Bounds from closed walks for the Hubbard model on the lonsdaleite lattice at n = 1

Spin-½ electrons move on an infinite three-dimensional lattice with sites A, B, C and D in each cell. Each cell's bonds, with the far end's cell offset in brackets, are of two types:
  α: A–B, C–D
  β: B–C, C–B(1,0,0), C–B(0,1,0), D–A(0,0,1), D–A(1,0,1), D–A(0,1,1)
Each site has four bonds.

  H = −Σ_bonds t T_ij + Σ_sites U d_i,

with T_ij = Σ_σ (c†_iσ c_jσ + h.c.), n_i = n_i↑ + n_i↓ and d_i = n_i↑ n_i↓. Here t = 1 and U = 4. There is n = 1 electron per site, and e is the ground-state energy per site. What do closed walks prove about e and ⟨d⟩?

Bounds are rounded outwards (lower ones down, upper ones up). Gaps come from the printed bounds.

The Langer–Mattis bound. The lattice is bipartite, with A and C on one side and B and D on the other, so averaging over particle–hole conjugation makes every ⟨n_iσ⟩ = ½. Then b_iσ = (2n_i,−σ − 1)c_iσ has {b, b†} = 1 and ⟨{c, b†}⟩ = 0, so c and b obey Pauli's principle as two orbitals would. Since d = (c†b + b†c)/4 + n_σ/2, H is quadratic in them apart from U/4 per site, and a level ε of the hopping matrix gives the block [[ε, 0.5], [0.5, 0]] for each spin. Filling the negative levels gives
  e ≥ 1 − avg √(ε² + 1),
where avg is the mean over that matrix's spectrum. The Fermi sea in a staggered magnetic field ±Δ has ⟨d_i⟩ = ¼ − m_i², m_i being its staggered shift of ⟨n_i↑⟩. With |U|m² ≥ 2Δm − Δ²/|U|,
  e ≤ 1 + Δ²/4 − avg √(ε² + Δ²).

At wave vector k the levels solve ε⁴ − (8 + 4 cos k₁ + 4 cos k₂ + 4 cos(k₁ − k₂))ε² + 16 + 16 cos k₁ + 16 cos k₂ − 6 cos k₃ + 2 cos 2k₁ + 4 cos(k₁ + k₂) − 2 cos(k₁ + k₃) − 2 cos(k₁ − k₃) + 16 cos(k₁ − k₂) + 2 cos 2k₂ − 2 cos(k₂ + k₃) − 2 cos(k₂ − k₃) + 4 cos(2k₁ − k₂) − 2 cos(k₁ − k₂ + k₃) − 2 cos(k₁ − k₂ − k₃) + 4 cos(k₁ − 2k₂) + 2 cos(2k₁ − 2k₂) = 0. Let w count the walks of j steps to each site. Then Σw², averaged over the start, is M_2j = avg ε^2j.
  From A (and likewise B, C and D), by j:
    1: 1 on D(−1,0,−1), D(0,−1,−1), D(0,0,−1), B. Σw² = 4.
    2: 4 on A; 1 on C(−1,0,−1), A(−1,0,0), C(−1,0,0), A(−1,1,0), C(0,−1,−1), A(0,−1,0), C(0,−1,0), C(0,0,−1), C, A(0,1,0), A(1,−1,0), A(1,0,0). Σw² = 28.
    3: 7 on 4 sites; 3 on B(0,0,−1); 2 on 9 sites; 1 on 15 sites. Σw² = 256.
    4: 28 on A; 12 on 12 sites; 4 on 6 sites; 3 on A(0,0,−1), A(0,0,1); 2 on 18 sites; 1 on 18 sites. Σw² = 2716.
    5: 64 on 4 sites; 39 on B(0,0,−1); 30 on 9 sites; 19 on 6 sites; 17 on 9 sites; 6 on 9 sites; 5 on 3 sites; 4 on 6 sites; 3 on 19 sites; 2 on 12 sites; 1 on 18 sites. Σw² = 31504.
    6: 256 on A; 141 on 12 sites; 72 on 6 sites; 54 on A(0,0,−1), A(0,0,1); 42 on 18 sites; 27 on 12 sites; 24 on 6 sites; 9 on 12 sites; 6 on 18 sites; 5 on 6 sites; 3 on 36 sites; 2 on 6 sites; 1 on 18 sites. Σw² = 387136.
So M_2 = 4, M_4 = 28, M_6 = 256, M_8 = 2716, M_10 = 31504 and M_12 = 387136.

In x = ε², the square root has negative even derivatives and positive odd ones. So Gauss's quadrature overestimates its mean, and Radau's, with an extra node at x = 0, underestimates it.
  One Gauss node, at M_2: e ≥ 1 − √(4 + 1) ≥ −1.2361.
  One Radau node, at M_4/M_2 = 7 with weight M_2²/M_4 = 4/7, and Δ = 1.4: 1 + 0.49 − (3/7) × 1.4 − (4/7)√(7 + 1.96) gives e ≤ −0.8204.
More nodes are zeros of the orthogonal polynomials P_(j+1) = εP_j − a_j P_(j−1), with a_j = 4, 3, 5, 3.4, 371/85, 23635/6307. Each sum is of weight × square root, and its bound is certified from unrounded values.
  Gauss, to M_6: x² − 12x + 20 = 0 at 2.00000 and 10.00000; 0.75000 × 1.73205 + 0.25000 × 3.31662 ≈ 2.12819, so e ≥ −1.1282.
  Radau, to M_8, Δ = 1.23: 5x² − 77x + 219 = 0 at 3.76427 and 11.63573; 0.23288 × 1.23000 + 0.62581 × 2.29721 + 0.14131 × 3.62610 ≈ 2.23646, so e ≤ −0.8582.
  Gauss, to M_10: 17x³ − 336x² + 1635x − 1484 = 0 at 1.17411, 5.82348 and 12.76711; 0.51923 × 1.47449 + 0.39571 × 2.61218 + 0.08506 × 3.71041 ≈ 2.11487, so e ≥ −1.1149.
  Radau, to M_12, Δ = 1.19: 371x³ − 8723x² + 57092x − 93281 = 0 at 2.46478, 7.56767 and 13.47969; 0.15203 × 1.19000 + 0.53929 × 1.96999 + 0.25206 × 2.99729 + 0.05662 × 3.85951 ≈ 2.21733, so e ≤ −0.8633.
Walks of 16 steps give −1.1122 ≤ e ≤ −0.8642, and of 24 or 32 steps give −1.1114 ≤ e ≤ −0.8645, in <0.1 s. By Radau's rule the lower formula is at most −1.1113.

Anderson's bound instead spreads one cell of H − μN over equivalent terms of an operator h on the sites A000 B000 C000 D000 B010 B100, numbered from 1, and takes its lowest level over all particle numbers. Sites are named by position, so B100 is site B of cell (1,0,0). The best weights, at μ = 2, round to
  h = −2 T_34 − 2 T_23 − 4(T_35 + T_36)/2 + 16 d_3 − 8 n_3.
With 0, 1, 2, … electrons the lowest levels are about 0.00, −9.66, −12.944, −12.944, −12.944, −12.944, −12.944, −12.944, −12.944, −12.944, −12.944, −9.66, 0.00. The proved minimum gives e ≥ [−12.9443 + 2 × 4]/4 ≥ −1.2361.
Below, U varies, and the best bounds' gap is relative to |upper bound|.
U | Langer–Mattis | cluster | upper bound | gap
1 | −1.5750 | −1.7656 | −1.5432 | 2.1%
2 | −1.3905 | −1.5616 | −1.2949 | 7.4%
4 | −1.1114 | −1.2361 | −0.8645 | 29%
8 | −0.7694 | −0.8103 | −0.4788 | 61%
16 | −0.4566 | −0.4063 | −0.2470 | 64%
The cluster is better at U = 16. At large U the two formulas tend to −8/|U| and −4/|U|.

Thus, at U = 4, −1.1114 ≤ e ≤ −0.8645. The lower bound comes from walks of 32 steps, by a separate certificate that is not shown. Since e is concave in U with slope ⟨d⟩, the chord to U = 16 gives ⟨d⟩ ≥ (−0.4063 + 0.8645)/12 ≥ 0.038, and that to U = 0 gives ⟨d⟩ ≤ (−0.8645 + 1.8014)/4 ≤ 0.235. The bound −1.8014 at U = 0 is from the same Gauss rule. Uncertified, the lower formula's slope is 0.116.